Building the Kantorovich potential of three electrons on 9 sites of a square lattice

A finite lattice model has three electrons, at most one per site. The sites are A (2,0), B (0,1), C (1,1), D (2,1), E (3,1), F (2,2), G (3,2), H (2,3), J (2,4):

      A
  B C D E
      F G
      H
      J

The softened Coulomb pair energy 180/(r + 2) is rounded to w = 60, 53, 45, 42, 37, 36, 35, 32, 30 at squared distances r² = 1, 2, 4, 5, 8, 9, 10, 13, 16. The mean occupations are ρ = A 0.2, B 0.1, C 0.2, D 0.8, E 0.2, F 0.3, G 0.2, H 0.8, J 0.2. A plan is a mixture of configurations (lists of occupied sites) with these means, and V is the least mean repulsion of any plan. No quantum state with these occupations has less.

The pair energies are
   B  C  D  E  F  G  H  J
A 42 53 60 53 45 42 36 30
B    60 45 36 42 35 37 32
C       60 45 53 42 42 35
D          60 60 53 45 36
E             53 60 42 35
F                60 60 45
G                   53 42
H                      60

Given any potential u on the sites, call a configuration's repulsion minus its sum of u its net energy. If c is the lowest of the 84 net energies, averaging gives V ≥ c + Σ u_i ρ_i. Start from u = 0. The lowest configuration is BEJ, so V ≥ c = 36 + 32 + 35 = 103.

If every lowest configuration has at most k electrons in a set S, but ρ(S) > k, raising u on S by δ gains δ(ρ(S) − k), until a fuller configuration ties. Each step scans many sets for an S with a large gain. It lists the configurations that are lowest, then one that ties with them soonest and its present net energy.
1. S = CDFH has ρ = 2.1 but gets none from BEJ. BDJ has 1 there, at 113, so δ = 10. Now u = (0, 0, 10, 10, 0, 10, 0, 10, 0), c = 103, V ≥ 124.
2. S = DEFG has ρ = 1.5 but gets 1 from BDJ, BEJ. BEF has 2 there, at 131 − 10 = 121, so δ = 18. Now u = (0, 0, 10, 28, 18, 28, 18, 10, 0), c = 85, V ≥ 133.
3. S = ACDFGH has ρ = 2.5 but gets at most 2 from BDJ, BEF, BEJ, DEJ, DFJ, DGJ. DGH has 3 there, at 151 − 28 − 18 − 10 = 95, so δ = 10. Now u = (10, 0, 20, 38, 18, 38, 28, 20, 0), c = 65, V ≥ 138.
4. S = AE has ρ = 0.4 but gets none from DFJ, DGH, DGJ. AFG has 1 there, at 147 − 10 − 38 − 28 = 71, so δ = 6. Now u = (16, 0, 20, 38, 24, 38, 28, 20, 0), c = 65, V ≥ 140.4.
5. S = BCDFH has ρ = 2.2 but gets at most 2 from AFG, CEH, DEH, DFJ, DGH, DGJ. BDH has 3 there, at 127 − 38 − 20 = 69, so δ = 4. Now u = (16, 4, 24, 42, 24, 42, 28, 24, 0), c = 57, V ≥ 141.2.
6. S = A has ρ = 0.2 but gets none from BDH, CDH, CEH, DEH, DFH, DFJ, DGH. ADH has 1 there, at 141 − 16 − 42 − 24 = 59, so δ = 2. Now u = (18, 4, 24, 42, 24, 42, 28, 24, 0), c = 57, V ≥ 141.6.

The lowest configurations can now be mixed into ρ, and such a plan attains the bound:
probability | configuration | repulsion | sum of u
0.2 | ADH | 60 + 36 + 45 = 141 | 84
0.2 | CEH | 45 + 42 + 42 = 129 | 72
0.2 | DFJ | 60 + 36 + 45 = 141 | 84
0.2 | DGH | 53 + 45 + 53 = 151 | 94
0.1 | BDH | 45 + 37 + 45 = 127 | 70
0.1 | DFH | 60 + 45 + 60 = 165 | 108
Hence V = 0.2·141 + 0.2·129 + 0.2·141 + 0.2·151 + 0.1·127 + 0.1·165 = 141.6, which is 41.08 below the mean field, Σ_{i<j} w_ij ρ_i ρ_j = 182.68. Relative to that 41.08, the gap was 94% initially, 43% after step 1, 8.8% after step 3 and 0.97% after step 5.

An error in the potential leaves the bound valid, at this price:
change | a lowest configuration | change in c | change in Σ u_i ρ_i | loss
u_D + 5 | ADH | −5 | 4 | 1
u_D − 5 | AFH | 0 | −4 | 4
u_F + 5 | AFH | −5 | 1.5 | 3.5
u_F − 5 | ADH | 0 | −1.5 | 1.5
u_C + 5 | CDH | −5 | 1 | 4
u_C − 5 | ADH | 0 | −1 | 1
u_G + 5 | DGH | −5 | 1 | 4
u_G − 5 | ADH | 0 | −1 | 1